8 to 140 fermions held together by a Gaussian well

N identical fermions move in the three-dimensional continuum at zero total momentum, with H = Σpᵢ²/2m + Σv(rᵢⱼ) over all pairs and v(r) = −8 exp(−r²). Units are ħ = m = 1. They have four spin states. Bound the bottom E of the spectrum when these hold 2 + 2 + 2 + 2, 3 + 3 + 3 + 3, 9 + 9 + 9 + 9 or 35 + 35 + 35 + 35 particles.

Bounds are rounded outwards (lower ones down, upper ones up), with each boson energy in the summary rounded up. Gaps come from the printed numbers.

Pairs. At zero total momentum H is the sum over pairs of ap² + v with a = 2/N (Hall–Post), so an even pair is above that operator's lowest even level, and an odd pair above its lowest odd one (0 if there is none). Even pairs outnumber odd ones by at most Σ(column − row) over the Young diagram whose columns are the spin populations.
Stars. H is also half the sum, over each choice of a central particle, of the others moving independently around it in ap² + v with a = 1/(N − 1) (Lévy-Leblond). They must fill its levels by Pauli's rule. Let Fₙ be the sum of the lowest n states; labels such as 1p count the levels within a partial wave. A spin state with n particles then contributes [(N − n)Fₙ + nFₙ₋₁]/2.
Upper bounds come from determinants of oscillator orbitals, the lowest being exp(−r²/2s), filled in the order x, y, z, xx, xy, xz, yy, …. With Q quanta, their internal kinetic energy is (Q + (3/2)(N − 1))/2s, and their potential energy is a sum of Talmi integrals Iₖ, the means of v in the densities r²ᵏ exp(−r²/2s). As v is concave in r², any tangent α + λr² lies above it, and that solvable problem bounds E from the same side (envelope theory).

N = 2 + 2 + 2 + 2. At a = 1/4 the even and odd levels are at least −4.246 and −2.120. The diagram gives 8, so at least 10 of the 28 pairs are odd, and E ≥ 18 × (−4.246) + 10 × (−2.120) ≥ −97.7. At a = 1/7 the lowest states are at or above −5.069 (1s) and −3.319 (1p ×3), so E ≥ 12 F₂ + 4 F₁ = 12 × (−8.388) + 4 × (−5.069) ≥ −121.0. The determinant has Q = 4 and ⟨H⟩ = 7.25/s + (33/2)I₀ + 7I₁ + (9/2)I₂. At s = 0.128, I₀, I₁, … ≈ −5.683, −4.525, −3.603, so ⟨H⟩ ≈ 56.64 − 141.66 and E ≤ −85.0. The tangent at r = 0.679 has α ≈ −7.371 and λ ≈ 5.045, so E ≤ 28α + 14.5√(16λ) ≤ −76.1.

N = 3 + 3 + 3 + 3. At a = 1/6 the even and odd levels are at least −4.859 and −3.006. The diagram gives 6, so at least 30 of the 66 pairs are odd, and E ≥ 36 × (−4.859) + 30 × (−3.006) ≥ −265.2. At a = 1/11 the lowest states are at or above −5.617 (1s) and −4.153 (1p ×3), so E ≥ 18 F₃ + 6 F₂ = 18 × (−13.923) + 6 × (−9.770) ≥ −309.3. The determinant has Q = 8 and ⟨H⟩ = 12.25/s + 30I₀ + 24I₁ + 12I₂. At s = 0.0981, I₀, I₁, … ≈ −6.115, −5.112, −4.273, so ⟨H⟩ ≈ 124.9 − 357.4 and E ≤ −232.5. The tangent at r = 0.625 has α ≈ −7.528 and λ ≈ 5.413, so E ≤ 66α + 24.5√(24λ) ≤ −217.5.

N = 9 + 9 + 9 + 9. At a = 1/18 the even and odd levels are at least −6.107 and −4.919. The diagram gives −90, so at least 360 of the 630 pairs are odd, and E ≥ 270 × (−6.107) + 360 × (−4.919) ≥ −3420. At a = 1/35 the lowest states are at or above −6.620 (1s), −5.738 (1p ×3), −4.931 (2s) and −4.887 (1d ×5), so E ≥ 54 F₉ + 18 F₈ = 54 × (−48.313) + 18 × (−43.426) ≥ −3391. The determinant has Q = 52 and ⟨H⟩ = 52.25/s + (309/2)I₀ + 251I₁ + (103/2)I₂ + 110I₃ + 63I₄. At s = 0.0519, I₀, I₁, … ≈ −6.898, −6.250, −5.662, −5.130, −4.647, so ⟨H⟩ ≈ 1007 − 3783 and E ≤ −2776. The tangent at r = 0.537 has α ≈ −7.725 and λ ≈ 5.996, so E ≤ 630α + 104.5√(72λ) ≤ −2695.

N = 35 + 35 + 35 + 35. At a = 1/70 the even and odd levels are at least −7.013 and −6.374. The diagram gives −2170, so at least 5950 of the 9730 pairs are odd, and E ≥ 3780 × (−7.013) + 5950 × (−6.374) ≥ −64435. At a = 1/139 the lowest states are at or above −7.294 (1s), −6.833 (1p ×3), −6.390 (2s), −6.379 (1d ×5), −5.951 (2p ×3), −5.932 (1f ×7), −5.531 (3s), −5.520 (2d ×5) and −5.494 (1g ×9), so E ≥ 210 F₃₅ + 70 F₃₄ = 210 × (−208.032) + 70 × (−202.538) ≥ −57865. The determinant has Q = 420 and ⟨H⟩ = 314.25/s + ⟨V⟩. At s = 0.0248, ⟨H⟩ ≈ 12671.4 − 62960.8 and E ≤ −50289. The tangent at r = 0.461 has α ≈ −7.843 and λ ≈ 6.468, so E ≤ 9730α + 628.5√(280λ) ≤ −49565.

Summary. The first bound puts every pair in the even level. The gap is between the best lower bound and the upper one, relative to the size of the lower bound.
N | no Pauli rule | parity | stars | upper bound | gap
2 + 2 + 2 + 2 | −118.9 | −97.7 | −121.0 | −85.0 | 13% (parity)
3 + 3 + 3 + 3 | −320.7 | −265.2 | −309.3 | −232.5 | 12% (parity)
9 + 9 + 9 + 9 | −3848 | −3420 | −3391 | −2776 | 18% (stars)
35 + 35 + 35 + 35 | −68237 | −64435 | −57865 | −50289 | 13% (stars)
Subtracting the energy of a Gaussian state of as many bosons proves that antisymmetry costs at least −97.7 + 118.5 = 20.8 for N = 8, −265.2 + 320.2 = 55.0 for N = 12, −3391 + 3846 = 455 for N = 36 and −57865 + 68233 = 10368 for N = 140.